Free energy of a spin-2 Heisenberg cluster of five sites

Quantum spins a, b, c, d, e of size 2 have H = ΣJ S·S′ = −2 a·e + b·d + c·d + d·e. With ħ and Boltzmann's constant 1, bound F = −T ln Z at T = 4.

Bounds are rounded outwards (lower ones down, upper ones up), and the gaps between them come from the printed numbers.

There are 5⁵ = 3125 states. With X = S(S + 1) = 6, the means mₙ of Hⁿ over them are m₁ = 0, m₂ = ΣJ²XX′/3 = (4×6² + 3×6²)/3 = 84 and, with no triangles, m₃ = −ΣJ³XX′/6 = −(−8×6² + 3×6²)/6 = 30. Exact integer traces give the next ones as 85464/5, 15054, 24260016/5, 7065030.

Adding angular momenta, −2 a·e ≥ −8 and d·(b + c + e) ≥ −14, so H ≥ −22. Likewise −2 a·e ≤ 12 and d·(b + c + e) ≤ 12, so H ≤ 24.

Z/3125 is the mean over the spectrum of φ(x) = exp(−(1/4)x), whose derivatives alternate in sign. A Gauss, Radau or Lobatto rule replaces the spectrum by a few weighted nodes with the same first K moments. It fixes none, one or both of those two ends as nodes, and the others are the roots of an orthogonal polynomial. By Hermite's remainder it overestimates Z if it has a node at −22, and otherwise underestimates it.
K = 2: Radau gives (21/142) φ(−22) + (121/142) φ(42/11) ≈ 36.187 + 0.328, so F ≥ −46.580.
   Radau gives (48/55) φ(−7/2) + (7/55) φ(24) ≈ 2.0936 + 0.0003, so F ≤ −35.144.
K = 3: Lobatto gives 0.089116 φ(−22) + 0.8401 φ(23/74) + 0.07081 φ(24) ≈ 21.806 + 0.777 + 0.0002, so F ≥ −44.658.
   Gauss, from the roots of 14x² − 5x − 1176, gives 0.5097 φ((5 − √65881)/28) + 0.4903 φ((5 + √65881)/28) ≈ 4.822 + 0.047, so F ≤ −38.520.
K = 4: Radau, from the roots of 14275x² − 97004x − 848187, gives 0.04282 φ(−22) + 0.6157 φ(−5.026) + 0.3415 φ(11.82) ≈ 10.48 + 2.16 + 0.02, so F ≥ −42.343.
   Radau, from the roots of 5640x² + 31406x − 356789, gives 0.36975 φ(−11.211) + 0.5982 φ(5.643) + 0.03209 φ(24) ≈ 6.097 + 0.146 + 8×10⁻⁵, so F ≤ −39.514.
K = 5: Lobatto, from the roots of x² − 0.97082x − 61.228, gives 0.0292745 φ(−22) + 0.494213 φ(−7.3545) + 0.456633 φ(8.3253) + 0.0198797 φ(24) ≈ 7.16 + 3.11 + 0.06 + 5×10⁻⁵, so F ≥ −41.529.
   Gauss, from the roots of x³ − 0.641270x² − 203.257x + 23.8667, gives 0.212852 φ(−13.9994) + 0.5867 φ(0.1174) + 0.2004 φ(14.52) ≈ 7.048 + 0.570 + 0.005, so F ≤ −40.313.
K = 6: Radau, from the roots of x³ − 9.2572x² − 144.71x + 535.81, gives 0.0185642 φ(−22) + 0.336157 φ(−10.1648) + 0.5119 φ(3.262) + 0.1334 φ(16.16) ≈ 4.543 + 4.267 + 0.226 + 0.002, so F ≥ −40.995.
   Radau, from the roots of x³ + 7.033018x² − 160.5229x − 461.6123, gives 0.147297 φ(−15.4774) + 0.532944 φ(−2.68083) + 0.308022 φ(11.1252) + 0.0117368 φ(24) ≈ 7.057 + 1.042 + 0.019 + 3×10⁻⁵, so F ≤ −40.565.

Twenty traces took 6 s. Gaps are relative to −T ln 3125 − F, which is 8.58 at the last row's midpoint, and some odd K are skipped.
K | F ≥ | F ≤ | gap
6 | −40.995 | −40.565 | 5.0%
7 | −40.852 | −40.707 | 1.7%
8 | −40.790 | −40.747 | 0.50%
9 | −40.775 | −40.763 | 0.14%
10 | −40.7700 | −40.7670 | 0.035%
12 | −40.76867 | −40.76852 | 0.0017%
14 | −40.7686031 | −40.7685981 | 5.8×10⁻⁵%
For the lower bound at K = 6, the bond-by-bond floor −26 gives −41.247, and the floor −21.79 from a certified diagonalization gives −40.983.

Lieb's coherent-state bounds put Z/3125 between those of classical spins of lengths S and S + 1. On this tree they are products of sinh(u)/u over bonds, where u is |J|/T times the two lengths. The shorter spins have u = 2, 1 (×3) and the longer ones 9/2, 9/4 (×3), so −50.22 ≤ F ≤ −36.50.

The susceptibility has χT = tr M²e^(−H/T)/Z, with M = ΣSᶻ. The same rules bound that trace, on the spectrum weighted by M², and it is divided by the opposite bound on Z. The mean of M² over all states is ΣX/3 = 10, that of M²H is (2/9)ΣJXX′ = 8, and higher powers of H give 844, 2012, 910132/5, 3069772/5. With K = 12:
T | F ≥ | F ≤ | χT ≥ | χT ≤
16 | −131.322 | −131.321 | 9.524 | 9.525
8 | −69.274 | −69.273 | 9.181 | 9.182
4 | −40.769 | −40.768 | 9.168 | 9.170
2 | −29.09 | −29.05 | 10.36 | 10.63
1 | −24.91 | −24.53 | 8.81 | 17.58